A particle in a convex octagon

The vertices are A(5, 0), B(8, 2), C(9, 4), D(9, 5), E(8, 7), F(4, 8), G(0, 5) and H(0, 2). Bound the lowest eigenvalue λ of the continuum −∇² with hard walls.

Bounds are rounded outwards (lower ones down, upper ones up), and mean energies are rounded up. Gaps and errors come from the printed bounds.

Each side has a linear function d that vanishes on it, and a point's distance from it is d/|∇d|.

side | function | length | value at (5, 4) | length/distance
AB | d₁ = 3y + 10 − 2x | √13 | 12 | 13/12
BC | d₂ = y + 14 − 2x | √5 | 8 | 5/8
CD | d₃ = 9 − x | 1 | 4 | 1/4
DE | d₄ = 23 − 2x − y | √5 | 9 | 5/9
EF | d₅ = 36 − x − 4y | √17 | 15 | 17/15
FG | d₆ = 3x + 20 − 4y | 5 | 19 | 25/19
GH | d₇ = x | 3 | 5 | 3/5
HA | d₈ = 2x + 5y − 10 | √29 | 20 | 29/20

The area is S = 51, the perimeter P = 26.586, and the last column adds up to Q = 7.0130. As 16d₁ + d₅ + 11d₆ = 416, the inradius is R ≤ 416/(16√13 + √17 + 55) ≤ 3.562. With j = 2.4048255… the first zero of J₀, the classical inequalities for convex regions give:

name | inequality | bound
Hersch | λ ≥ (π/2R)² | 0.1944
Makai | λ ≥ (πP/4S)² | 0.1676
Faber–Krahn | λ ≥ πj²/S | 0.3562
Pólya–Szegő | λ ≤ j²Q/2S | 0.3977
Pólya | λ ≤ (πP/2S)² | 0.6706

Next, |∇ψ|² = (1/13)(2∂xψ + 3∂yψ)² + (1/13)(3∂xψ − 2∂yψ)². The longest chords in these directions are (41/19)×(2, 3) (between E and (70/19, 10/19)) and (36/17)×(3, −2) (between B and (28/17, 106/17)). On a chord t×v, the squared derivative along v costs at least π²/t², so λ ≥ π²(361/21853 + 289/16848) ≥ 0.3323.

Barta's bound is the infimum of −∇²φ/φ for a positive φ. With φ = d₁^0.4 d₂^0.6 d₄^0.6 d₅^0.6 d₆^0.6 d₇^0.6 d₈^0.8 that ratio is

3.12/d₁² + 1.2/d₂² + 1.2/d₄² + 4.08/d₅² + 6/d₆² + 0.24/d₇² + 4.64/d₈² − 3.36/(d₁d₂) − 0.48/(d₁d₄) + 4.8/(d₁d₅) + 8.64/(d₁d₆) + 0.96/(d₁d₇) − 7.04/(d₁d₈) − 2.16/(d₂d₄) + 1.44/(d₂d₅) + 7.2/(d₂d₆) + 1.44/(d₂d₇) − 0.96/(d₂d₈) − 4.32/(d₄d₅) + 1.44/(d₄d₆) + 1.44/(d₄d₇) + 8.64/(d₄d₈) − 9.36/(d₅d₆) + 0.72/(d₅d₇) + 21.12/(d₅d₈) − 2.16/(d₆d₇) + 13.44/(d₆d₈) − 1.92/(d₇d₈).

Exact Bernstein coefficients on 18 triangles show it to be at least 0.278. At (5.1, 4), where d = (11.8, 7.8, 3.9, 8.8, 14.9, 19.3, 5.1, 20.2), it is 0.2793. This bound is below Faber–Krahn's.

Crouzeix–Raviart elements prove λ₂ ≥ 0.833, so Temple's bound is mean − variance/(0.833 − mean). The trial states are d₁d₂d₃d₄d₅d₆d₇d₈ times a polynomial. The mean energy and variance below belong to the polynomial that is best for Temple, and Rayleigh's upper bound has its own.

degree | terms | mean | variance | Temple | Rayleigh | gap/Rayleigh | time
0 | 1 | 0.4784 | 0.0737 | 0.2705 | 0.4784 | 43% | 10 ms
1 | 3 | 0.46061 | 0.06902 | 0.2752 | 0.4334 | 37% | 10 ms
2 | 6 | 0.4350 | 0.0554 | 0.2958 | 0.4019 | 26% | 20 ms
4 | 15 | 0.4458 | 0.0482 | 0.3213 | 0.3843 | 16% | 30 ms
6 | 28 | 0.4463 | 0.04212 | 0.3373 | 0.3780 | 11% | 50 ms
8 | 45 | 0.4478 | 0.03896 | 0.3466 | 0.3755 | 7.7% | 80 ms

Lehmann–Goerisch with 981 quintic finite-element functions gives 0.3734693 ≤ λ ≤ 0.3734701. Measured from the latter, Temple's error at degree 8 is about 13 times Rayleigh's. At D, with 153.4°, ψ grows as r^1.17, but these polynomials as r².